A wire network of eight cells at flux 3/8 per square

· 1 2 · · ·
· 3 · · · ·
· 4 5 5 6 6
7 8 · · · ·

Equal digits mark the unit squares of one cell, and thin wires follow the cells' outlines. With f = 3/8 flux quanta per square, bound the lowest eigenvalue λ of (−i d/ds − a)², where a is the vector potential along a wire and junctions are Kirchhoff. In a superconductor, λ sets the Little–Parks shift of Tc.

Bounds are rounded outwards (lower ones down, upper ones up). Percentages come from the printed bounds.

From the picture's lower left corner, the junctions are at A(2, 4), B(1, 3), C(2, 3), D(1, 2), E(2, 2), F(4, 2), G(1, 1), H(2, 1), I(4, 1), J(1, 0). A ring of length P whose flux is δ from an integer costs at least (2πδ/P)². Share out each wire's kinetic energy among rings:

cells enclosed | wires | P | flux | level | share | share×level ≥
1 | AB AC BC | 4 | 3/8 | 9π²/256 | 1/2 | 0.1734
2 | AC AC′ | 4 | 3/8 | 9π²/256 | 1/2 | 0.1734
3 | BC BD CE DE | 4 | 3/8 | 9π²/256 | 1/2 | 0.1734
6 | FI FI′ | 6 | 3/4 | π²/144 | 1/2 | 0.0342
7 | GJ GJ′ | 4 | 3/8 | 9π²/256 | 1/2 | 0.1734
5, 6 | EF EH FI′ HI | 10 | 3/2 | π²/100 | 1/2 | 0.0493
7, 8 | GH GJ′ HJ | 6 | 3/4 | π²/144 | 1/2 | 0.0342
4, 5, 8 | DE DG EF FI GJ HI HJ | 10 | 3/2 | π²/100 | 1/2 | 0.0493
1, 2, 3, 4 | AB AC′ BD CE DG EH GH | 10 | 3/2 | π²/100 | 1/2 | 0.0493

No wire's shares may exceed 1 in all, and each wire collects share×level from every ring through it. The phase θ is for later.

wire | cells beside it | ℓ | θ = 2πf∫x dy | share used | cost per probability
AB | 1 | 2 | −3π/4 | 1 | 0.1734 + 0.0493 = 0.2227
AC | 1, 2 | 1 | −3π/2 | 1 | 0.1734 + 0.1734 = 0.3468
AC′ | 2 | 3 | −9π/4 | 1 | 0.1734 + 0.0493 = 0.2227
BC | 1, 3 | 1 | 0 | 1 | 0.1734 + 0.1734 = 0.3468
BD | 3 | 1 | −3π/4 | 1 | 0.1734 + 0.0493 = 0.2227
CE | 3 | 1 | −3π/2 | 1 | 0.1734 + 0.0493 = 0.2227
DE | 3, 4 | 1 | 0 | 1 | 0.1734 + 0.0493 = 0.2227
DG | 4 | 1 | −3π/4 | 1 | 0.0493 + 0.0493 = 0.0986
EF | 5 | 2 | 0 | 1 | 0.0493 + 0.0493 = 0.0986
EH | 4, 5 | 1 | −3π/2 | 1 | 0.0493 + 0.0493 = 0.0986
FI | 5, 6 | 1 | −3π | 1 | 0.0342 + 0.0493 = 0.0835
FI′ | 6 | 5 | −9π/2 | 1 | 0.0342 + 0.0493 = 0.0835
GH | 4, 8 | 1 | 0 | 1 | 0.0342 + 0.0493 = 0.0835
GJ | 7, 8 | 1 | −3π/4 | 1 | 0.1734 + 0.0493 = 0.2227
GJ′ | 7 | 3 | 0 | 1 | 0.1734 + 0.0342 = 0.2076
HI | 5 | 2 | 0 | 1 | 0.0493 + 0.0493 = 0.0986
HJ | 8 | 2 | −3π/2 | 1 | 0.0342 + 0.0493 = 0.0835

The cheapest wire bounds the whole, so λ ≥ 0.0835, set by FI, FI′, GH and HJ. From above, London's trial state has constant modulus. If its phase winds (1, 0, 0, 0, 1, 1, 0, 1) times around the cells, its loop currents 2πj obey Kirchhoff's equations, with lengths as resistances and winding − flux as the source:

4j₁ − j₂ − j₃ = 1 − 3/8
−j₁ + 4j₂ = −3/8
−j₁ + 4j₃ − j₄ = −3/8
−j₃ + 4j₄ − j₅ − j₈ = −3/8
−j₄ + 6j₅ − j₆ = 1 − 3/4
−j₅ + 6j₆ = 1 − 3/4
4j₇ − j₈ = −3/8
−j₄ − j₇ + 4j₈ = 1 − 3/8

Thus j ≈ (0.119669, −0.063833, −0.082490, −0.074630, 0.037206, 0.047868, −0.063309, 0.121765), and Σj×(right side) ≈ 0.27876. Times 4π², over the total length 29, this gives λ ≤ 0.3795. The windings (0, 0, 1, 0, 1, 1, 0, 1) give the next-lowest value, 0.4042.

Solving on each wire gives an exact count. The levels below k² number Σ⌊kℓ/π⌋ plus the negative pivots of the Hermitian matrix with diagonal Σ cot kℓ and off-diagonals −Σexp(iθ)/sin kℓ.

Here every kℓ is below π, so only the pivots count.

k | pivots, A to J | count
0.3754 | 4.09, 5.62, 6.26, 6.13, 6.56, 2.97, 6.68, 5.12, 0.0075, 0.433 | 0
0.3755 | 4.08, 5.62, 6.26, 6.13, 6.56, 2.96, 6.68, 5.12, 0.0053, −0.762 | 1

The count gives 0.140925 ≤ λ ≤ 0.141001. The rings reach 59% of that upper bound, and London's exceeds it by 169%.

The three methods at this and other fields:

flux f | rings' bound, best shares | λ | London's bound | windings
1/12 | 0.0269 | 0.0445 to 0.0446 | 0.0448 | (0, 0, 0, 0, 0, 0, 0, 0)
1/6 | 0.0874 | 0.168 to 0.169 | 0.180 | (0, 0, 0, 0, 0, 0, 0, 0)
1/4 | 0.162 | 0.263 to 0.264 | 0.303 | (0, 0, 0, 0, 1, 0, 0, 0)
1/3 | 0.0793 | 0.186 to 0.187 | 0.397 | (0, 0, 1, 0, 1, 1, 0, 0)
3/8 | 0.0836 | 0.140925 to 0.141001 | 0.380 | (1, 0, 0, 0, 1, 1, 0, 1)
5/12 | 0.0399 | 0.106 to 0.107 | 0.377 | (1, 0, 0, 0, 1, 1, 0, 1)
1/2 | 0.0428 | 0.0782 to 0.0783 | 0.367 | (0, 1, 1, 0, 1, 1, 0, 1)